Is there a complete gap above band 1 of a hexagonal lattice with plane group p6mm?

An atom in the infinite continuum has H = −∇² + V with

V = −0.4 [cos x + cos y + cos(x − y)] − 0.4 [cos(2x − y) + cos(x − 2y) + cos(x + y)].

The coordinates are the phases bᵢ·r of the cell's reciprocal basis, so ∇² = ∂x² + ∂x∂y + ∂y², with energies in units of ħ²b₁²/2m. Reciprocal vectors G = (h, j) have integer entries, and |G|² = h² + hj + j². Bound Δ = min E₂(k) − max E₁(k), over the whole Brillouin zone of the primitive cell.

Bounds are rounded outwards (lower ones down, upper ones up), and squared distances are rounded up. Percentages and bounds on Δ come from the printed numbers, unless marked “before rounding” or “by slope”.

Term by term, V ≥ v = −(0.4×3 + 0.4×3) = −2.4. Treated as separate oscillators (uncertified), the wells give Δ ≈ 1.3.

well at (in units of π) | per primitive cell | V | curvatures κ | quanta √(2κ) | lowest level
(0, 0) | 1 | −2.40 | 2.40, 2.40 | 2.19, 2.19 | −0.21
(2/3, 4/3) | 2 | −0.60 | 1.50, 1.50 | 1.73, 1.73 | 1.13

Symmetry and time reversal leave 1/12 of the zone, a triangle with corners Γ = (0, 0), M = (1/2, 0) and K = (1/3, 1/3), where |k|² ≤ 1/3. Plane waves up to a cutoff give upper bounds. On the rest H(k) ≥ d(G) = (|G| − |k|max)² − 2.4. If every d exceeds 0.6, subtracting Σ V|G⟩⟨G|V/(d − 0.6) over them (Schur) gives a lower matrix, whose levels below 0.6 are lower bounds at every k. Where a coarse search puts the edges, the two matrices give:

G² up to | waves | least d | E₁ at K | E₂ at M
3 | 13 | (√4 − 0.577)² − 2.4 ≈ −0.4 | ≤ −0.447, no lower bound | ≤ 0.415, no lower bound
4 | 19 | (√7 − 0.577)² − 2.4 ≈ 1.9 | [−0.673, −0.533] | [0.334, 0.387]
13 | 55 | (√16 − 0.577)² − 2.4 ≈ 9.3 | [−0.56783, −0.56767] | [0.370950, 0.371020]

With 55 waves, the symmetry points and corners show that Δ ≤ 0.372 + 0.568 = 0.94:

k | levels for V = 0 | E₁ | E₂
Γ | 0, 1 (×6) | [−0.590, −0.589] | [0.526, 0.527]
M | 1/4 (×2) | [−0.571, −0.570] | [0.370, 0.372]
K | 1/3 (×3) | [−0.568, −0.567] | [0.449, 0.450]

In between, use that H(k) − |k|² is affine in k. Cut the domain into six cells and freeze the lowest state of each centre. Its energy is at least E₁ and convex in k, so the corners prove E₁ ≤ −0.537, as the worst cell keeps the better bound that the same test gave on a larger cell, from which it was cut:

corners | top Ritz value there | bound kept from a larger cell
Γ, (1/4, 0), (1/6, 1/6) | −0.563, −0.571, −0.562 | –
(1/6, 1/6), (1/3, 1/12), K | −0.559, −0.563, −0.534 | −0.537 on (1/6, 1/6), M, K
(1/4, 0), (1/3, 1/12), (1/6, 1/6) | −0.573, −0.565, −0.571 | –
(1/4, 0), M, (1/3, 1/12) | −0.562, −0.551, −0.570 | –
(1/3, 1/12), (5/12, 1/6), K | −0.555, −0.566, −0.550 | –
(1/3, 1/12), M, (5/12, 1/6) | −0.564, −0.563, −0.561 | –

For E₂, cut the domain afresh, and in each cell add to the lower matrix a large multiple of the projector on the centre's lowest state. That has rank one, so the least eigenvalue μ is still at most E₂. For any point c, μ − |k − c|² is concave in k, so its least value at the corners bounds the whole cell. With rounded entries this gives E₂ ≥ 0.364:

corners | μ there | c | squared distance to c | least difference
Γ, (1/4, 0), (1/6, 1/6) | 0.525, 0.430, 0.416 | (0.18, 0.14) | 0.078, 0.015, 0.001 | 0.415
(1/6, 1/6), (1/3, 1/12), K | 0.413, 0.390, 0.426 | (0.33, 0.14) | 0.024, 0.004, 0.039 | 0.386
(1/4, 0), (1/3, 1/12), (1/6, 1/6) | 0.432, 0.385, 0.423 | (1/3, 1/12) | 0.021, 0, 0.021 | 0.385
(1/4, 0), (3/8, 0), (1/3, 1/12) | 0.429, 0.386, 0.389 | (0.37, 0.02) | 0.018, 0.001, 0.004 | 0.385
(1/3, 1/12), M, K | 0.384, 0.369, 0.430 | (0.48, 0.04) | 0.018, 0.002, 0.065 | 0.365
(3/8, 0), M, (1/3, 1/12) | 0.386, 0.364, 0.389 | M | 0.016, 0, 0.021 | 0.364

Conversely, E₁ ≥ −0.56783 at K and E₂ ≤ 0.37102 at M, so Δ ≤ 0.93885. The slack is the distance to that, as a share of its size. Now bisect the worst cell repeatedly, each half keeping its parent's bound if that is better. Here the corner values and distances aren't rounded. For comparison, the last column uses only that √(E + 2.4) has slope at most 1 in k, with at least as many cells.

cells | max E₁ ≤ | min E₂ ≥ | Δ ≥ | slack | time | Δ ≥, by slope
1 + 1 | −0.472 | 0.339 | 0.811 | 14% | 6 ms | −1.123
6 + 6 | −0.537 | 0.364 | 0.901 | 4.0% | 49 ms | −0.044
24 + 24 | −0.5649 | 0.3709 | 0.9358 | 0.32% | 0.2 s | 0.485
100 + 24 | −0.56764 | 0.37094 | 0.93858 | 0.029% | 0.5 s | 0.732

So 0.93858 ≤ Δ ≤ 0.93885, and the gap is complete. Before rounding, the cutoff's uncertainty in the two levels behind the upper bound makes up 84% of this interval. Discarding the cells whose bounds rule them out puts the maximum within 0.11 of K and the minimum within 0.019 of M, up to symmetry, so the gap is indirect. The oscillator estimate is about 1.4 times the gap.

The same proof at other depths gives:

V scaled by | max E₁ | min E₂ | Δ
0.25 | [0.198, 0.199] | [0.295, 0.296] | [0.096, 0.098]
0.5 | [−0.005, −0.003] | [0.332, 0.333] | [0.335, 0.338]
0.75 | [−0.264, −0.263] | [0.358, 0.359] | [0.621, 0.623]
1 | [−0.56783, −0.56764] | [0.37094, 0.37102] | [0.93858, 0.93885]